Bounds on the magnetization of the t–J model on a branched chain with six sites per cell at n = 2/3

Spin-½ electrons move on an infinite one-dimensional lattice with sites A, B, C, D, E and F in each cell, and the operators c are projected so that no site is doubly occupied. Each cell's bonds, with the far end's cell offset in brackets, are of four types:
  α: A–E, B–D
  β: A–F, B–C
  γ: C–F
  δ: B–A(1)
Coordination numbers are 3 for A and B, 2 for C and F, and 1 for D and E.

  H = Σ_bonds [−t T_ij + J(S_i·S_j − (1/4) n_i n_j)],

with T_ij = Σ_σ (c†_iσ c_jσ + h.c.), n_i = n_i↑ + n_i↓ and S_i the spin at i. Here t = 1 and J = 0.5. There are n = 2/3 electrons per site, or 4 per cell. Let m be twice the total Sᶻ per site, and e(m) the lowest energy per site at that m. How large can m be in a ground state, with and without a field term −b m?

Bounds are rounded outwards (lower ones down, upper ones up), and the lines' intercepts down. Percentages come from the printed numbers, and the percentage of saturation is rounded up.

Lower bounds come from Anderson's argument. In a symmetry-averaged state equivalent terms have equal means, so one cell of H − μ Σ n_i − 2bSᶻ has the same mean as any cluster operator h with the same total coefficient for each type of term. That mean is at least the lowest level of h over all particle numbers. The equivalent sites are A ~ B, C ~ F and D ~ E. The coefficients are optimized on the sites B0 C0 D0 F0 A1, and then on A0 B0 C0 D0 F0 A1 C1 E1 F1, there with T_ij and S_i·S_j allowed on further pairs, in 12 s a point. Sites are named by position, so B1 is site B of cell 1. Upper bounds are from matrix-product states of bond dimension up to 56. The gap between the two is given relative to the energy 0.6059 that the lowest trial state gains over uncorrelated sites, filled at random. These have energy −0.0556.

At m = 1/6, with sites numbered from 1 as listed, the coefficients on five sites, at μ = 0.5 and b = 0.05, round to
  h = −2 T_13 − 2 T_12 − T_24 − T_15 + S_1·S_3 + S_1·S_2 + 0.5 S_2·S_4 + 0.5 S_1·S_5 − 0.25 n_1 n_3 − 0.25 n_1 n_2 − 0.125 n_2 n_4 − 0.125 n_1 n_5 − 0.75 n_1 − 0.25 n_5 − 0.68 n_2 − 0.32 n_4 − n_3 − 0.13 Sᶻ_1 − 0.07 Sᶻ_5 − 0.25 Sᶻ_2 + 0.05 Sᶻ_4 − 0.2 Sᶻ_3.
With 0, 1, 2, … electrons the lowest levels are about 0.00, −3.92, −5.65, −6.209, −6.211, −5.22. The proved minimum gives e ≥ [−6.2114 + 0.5 × 4 + 0.05]/6 ≥ −0.6936. A separate certificate, not shown, has less rounded coefficients, and its own minimum over all particle numbers gives −0.6933.

At m = 5/9, the coefficients on five sites, at μ = 0.42 and b = 0.28, round to
  h = −2 T_13 − 2 T_12 − T_24 − T_15 + S_1·S_3 + S_1·S_2 + 0.5 S_2·S_4 + 0.5 S_1·S_5 − 0.25 n_1 n_3 − 0.25 n_1 n_2 − 0.125 n_2 n_4 − 0.125 n_1 n_5 − 0.87 n_1 + 0.03 n_5 − 0.49 n_2 − 0.35 n_4 − 0.84 n_3 − 0.84 Sᶻ_1 − 0.28 Sᶻ_5 − 0.84 Sᶻ_2 − 0.28 Sᶻ_4 − 1.12 Sᶻ_3.
The levels are about 0.00, −4.24, −5.85, −6.291, −6.291, −5.11. The proved minimum gives e ≥ [−6.2913 + 0.42 × 4 + 0.28 × 10/3]/6 ≥ −0.6130. A separate certificate with less rounded coefficients gives −0.6123.

The table's other lower bounds, including all those on 9 sites, come from separate certificates that are not shown. Unless stated otherwise, what follows uses the better lower bound in each row. Full polarization is m = 2/3. Each certificate holds at every m, as a line of slope b below e(m).
m | lower bound, 5 sites | lower bound, 9 sites | upper bound | gap | the better bound's line
0 | −0.6955 | −0.6674 | −0.6615 | 0.97% | −0.6674
1/6 | −0.6933 | −0.6607 | −0.6492 | 1.9% | −0.6712 + 0.063m
1/3 | −0.6719 | −0.6454 | −0.6361 | 1.5% | −0.7021 + 0.17m
4/9 | −0.6432 | −0.6188 | −0.6065 | 2.0% | −0.7415 + 0.276m
1/2 | −0.6278 | −0.6027 | −0.5913 | 1.9% | −0.7537 + 0.302m
5/9 | −0.6123 | −0.5858 | −0.5755 | 1.7% | −0.7553 + 0.305m
2/3 | −0.5778 | −0.5516 | −0.5427 | 1.5% | –
At full polarization any large enough b will do, so no line is listed.

Without a field, no line may lie above a trial energy at the ground state's m. Here the state with m = 0 reaches −0.6615, so m ≤ (−0.6615 + 0.6712)/0.063 ≤ 0.16. That is 24% of saturation at most. By convexity and spin reversal e(0) is the minimum, so full polarization costs at least −0.5516 + 0.6615 = 0.1099 and at most −0.5427 + 0.6674 = 0.1247 per site. To beat the state with m = 1/3, saturation needs b ≥ (−0.5516 + 0.6361)/(1/3) ≥ 0.253.

In a field, m minimizes e − bm. A line a + sm and a trial value Φ of e − bm then require a + (s − b)m ≤ Φ.
  At b = 0.06 the state with m = 0 reaches −0.6615, so m ≤ (−0.6615 + 0.7021)/(0.17 − 0.06) ≤ 0.37.
  At b = 0.12 the state with m = 1/3 reaches −0.6761, so m ≥ (−0.6761 + 0.6712)/(0.063 − 0.12) ≥ 0.08 and m ≤ (−0.6761 + 0.7415)/(0.276 − 0.12) ≤ 0.42.
  At b = 0.18 the state with m = 1/3 reaches −0.6961, so m ≥ (−0.6961 + 0.6712)/(0.063 − 0.18) ≥ 0.21 and m ≤ (−0.6961 + 0.7537)/(0.302 − 0.18) ≤ 0.48.
  At b = 0.24 the state with m = 1/3 reaches −0.7161, so m ≥ (−0.7161 + 0.6712)/(0.063 − 0.24) ≥ 0.25 and m ≤ (−0.7161 + 0.7553)/(0.305 − 0.24) ≤ 0.61.

Convexity also brackets the field that holds a given m between chords (lower limits under 0.01 are left out):
  m = 1/6: b ≤ (−0.6361 + 0.6607)/(1/6) ≤ 0.15
  m = 1/3: b ≥ (−0.6454 + 0.6615)/(1/3) ≥ 0.04 and b ≤ (−0.5427 + 0.6454)/(1/3) ≤ 0.31
  m = 4/9: b ≥ (−0.6188 + 0.6361)/(1/9) ≥ 0.15 and b ≤ (−0.5427 + 0.6188)/(2/9) ≤ 0.35
  m = 1/2: b ≥ (−0.6027 + 0.6361)/(1/6) ≥ 0.20 and b ≤ (−0.5427 + 0.6027)/(1/6) ≤ 0.36
  m = 5/9: b ≥ (−0.5858 + 0.6361)/(2/9) ≥ 0.22 and b ≤ (−0.5427 + 0.5858)/(1/9) ≤ 0.39